One biased qubit and one mode with anisotropic coupling

With Pauli matrices X, Y, Z and an untruncated oscillator a, in units of a's quantum,
H = 0.25(X + Z) + a†a + [(X + 0.5iY)a† + h.c.].
Bound the ground energy E from below, by sums of squares and by constraints on the ground state's moments.

Bounds are rounded outwards (lower ones down, upper ones up). Gaps and percentages come from the printed numbers, unless stated otherwise.

H is real. A Ritz state with up to 10 quanta gives E ≤ −1.40207115, which is S ≈ 1.05 below the uncoupled level at −0.354. Dropping the square A†A with A = X + 0.5iY + a leaves −1.25 + 0.25X + 1.25Z, so E ≥ −2.5248, a gap of 1.1 S.

Any other squares A†A may be dropped too, if what remains acts on the qubit alone. Letting A combine a, a† and qubit operators of the same symmetry gives −1.6697, closing 76% of that gap. Further terms in A, the best pair first, with the runners-up in brackets:
Za and Za†: −1.4496, 96% closed (in their place, the pair with Xa would reach about −1.6697 and that with iYa −1.6697).
Xa and Xa†: −1.4154, 99% closed (in their place, the pair with iYa would reach about −1.4154).

Pruned and rounded, such a certificate is H = R + Σ Qᵢⱼvᵢ†vⱼ, with Q positive semidefinite and given by its lower triangle:
v = (X, iY, a, a†, Xa, Xa†, Za, Za†),
Q = [0.909; −0.243, 0.177; 0.499, −0.114, 0.328; 0.374, −0.111, 0.172, 0.176; −0.268, 0.079, −0.125, −0.125, 0.089; 0.268, −0.079, 0.125, 0.125, −0.089, 0.089; 0.25, 0.055, 0.118, 0.118, −0.084, 0.084, 0.238; −0.253, 0.072, −0.118, −0.118, 0.084, −0.084, −0.083, 0.08].
Expanding reproduces H's terms with oscillators, for example:
Xa: 0.499 + 0.374 + 0.055 + 0.072 = 1
iYa: −0.25 − 0.253 + 0.114 − 0.111 = −0.5
a†a: 0.328 + 0.176 + 0.089 + 0.089 + 0.238 + 0.08 = 1
a: −0.268 + 0.268 = 0
Za: −0.079 + 0.079 = 0
a²: 0.172 − 0.089 − 0.083 = 0
Xa²: 0.125 − 0.125 = 0
Xa†a: −2·0.125 + 2·0.125 = 0
iYa²: 0.084 − 0.084 = 0
Za²: −0.118 + 0.118 = 0
What remains is R = −1.431, so E ≥ −1.431. This short version closes 97% of the first gap.

Allowing every A that is linear in the oscillator is the same as minimizing ⟨H⟩ over moments of degree 2 with all ⟨A†A⟩ ≥ 0, and gives −1.4154. An eigenstate also has ⟨[H, O]⟩ = 0, which that optimum violates. For example, with shares from unrounded bounds:
[H, Xa] = −1 + 0.5Z − Xa + 0.5iYa − Za² + Za†a has the mean 0.14. Imposed alone, it closes 43% of what is left.
[H, Za] = −0.5X − iY − 0.5iYa − Za + Xa² − Xa†a − 2i(Ya² + Ya†a) has the mean 0.13. Imposed alone, it closes 16% of what is left.
[H, iYa] = 0.5 − Z + 0.5(Xa − Za) − iYa − 2(Za² + Za†a) has the mean 0.19. Imposed alone, it closes 11% of what is left.
A ground state has ⟨O†[H, O]⟩ ≥ 0 as well, since O cannot lower its energy. One case limits the fourth moment:
O = a²: ⟨2Xa†²a + iYa†²a + 2a†²a²⟩ ≤ 0.

In the table O runs over the products whose commutator fits the degree, and ⟨Oᵢ†[H, Oⱼ]⟩ is a positive matrix.
constraints | moments | lower bound | gap/S | time
degree 2: squares | 13 | −1.4154 | 0.013 | 7 ms
and [H, O] | 13 | −1.4058 | 0.0036 | 8 ms
and O†[H, O] | 13 | −1.4058 | 0.0036 | 10 ms
degree 4: squares alone | 32 | −1.4154 | 0.013 | 20 ms
and O†[H, O] for O = a² | 32 | −1.4039 | 0.0017 | 10 ms
and [H, O] | 32 | −1.40286 | 7.5e-4 | 10 ms
and O†[H, O] | 32 | −1.40207174 | 5.6e-7 | 20 ms
Squares of degree 4 alone gain nothing, as their quartic terms cannot cancel. The solver's residuals are bounded with the ground state's ‖aᵏψ‖ ≤ 1.5ᵏ, which follows from taking those powers for O. Maximizing ⟨H⟩ under the last row's constraints gives E ≤ −1.40189 with no trial state.

With ⟨H⟩ held below the Ritz bound, the sixth row encloses these moments of the equal mixture of ground states:
moment | first row's optimum (uncertified) | proved
⟨X⟩ | −0.659 | [−0.78, −0.75]
⟨Z⟩ | −0.286 | [−0.285, −0.280]
⟨Xa⟩ | −0.857 | [−0.836, −0.830]
⟨iYa⟩ | 0.215 | [0.213, 0.217]
⟨a²⟩ | 0.750 | [0.722, 0.730]
⟨a†a⟩ | 0.751 | [0.73, 0.75]